Onsager's bound for 60 ions in a round harmonic trap

60 classical point ions move in three dimensions: 10 of kind A (charge q = 2, stiffness s = 1), 25 of kind B (charge q = 1, stiffness s = 4) and 25 of kind C (charge q = 3, stiffness s = 6). A pair at distance r has the energy qq′/r, and the trap gives each particle qsρ²/2, where ρ is its distance from the centre. Enclose the lowest energy E₀.

Bounds are rounded outwards (lower ones down, upper ones up). Percentage gaps come from the printed bounds.

Onsager's idea is to smear each charge over a ball of radius a. By Newton's theorem that can only lower the repulsions, and it adds the self-energy 3q²/(5a). The result is a charged fluid, whose energy is convex in its density, so it can't lie below the fluid's equilibrium.

The fluid. A layer that encloses the charge y balances at ρ³ = y/s, and adds (3/2)(sy²)^(1/3) per unit charge, whose integral is 0.9(sy⁵)^(1/3). Stiffer kinds lie inside, with empty gaps between them.
kind | y | ρ | energy
C | 0 to 75 | 0 to 2.321 | 2181.37
B | 75 to 100 | 2.657 to 2.924 | 1172.36
A | 100 to 120 | 4.642 to 4.932 | 688.52
The total is 4042.25.

Smearing also raises a particle's trap energy by (3/10)qsa². The two costs are least at a³ = q/s, when the ball has the fluid's density, and then total 0.9q²/a. The table uses the unrounded a.
kind | a | cost each | cost in all
A | 1.2599 | 2.85732 | 28.57
B | 0.63 | 1.42866 | 35.72
C | 0.7937 | 10.20536 | 255.13
Subtracting 319.42 gives E₀ ≥ 3722.8.

The best of 300 numerical descents gives 3722.8 ≤ E₀ ≤ 3751.7. Its particles lie at these ρ:
kind | fluid | crystal | 2a | median distance to the nearest particle of any kind
A | 4.64–4.93 | 10 at 4.72–4.74 | 2.52 | 2.60
B | 2.66–2.92 | 25 at 2.71–2.75 | 1.26 | 1.37
C | 0.00–2.32 | 3 at 0.71, 22 at 1.65–1.92 | 1.59 | 1.32

Overlapping balls account for 2.1% of the gap (uncertified, from unrounded values): 38 BC pairs within 1.42, the closest at 1.33 (under 0.1%) and 80 CC pairs within 1.59, the closest at 1.22 (2.1%). The rest is the smeared crystal's energy above the fluid's. Relative to the correlation energy, 290.6, by which the crystal undercuts the 4042.25 of the fluid, the gap is 9.9%. Other shapes, each at its best size, do no better:
smearing | lower bound | gap
hollow spheres | 3706.8 | 15%
Gaussian clouds | 3711.9 | 14%
balls of one radius, 0.798 | 3715.3 | 13%

By the virial theorem the trap holds a third of E₀, so in any ground state its energy is between 1240.9 and 1250.6.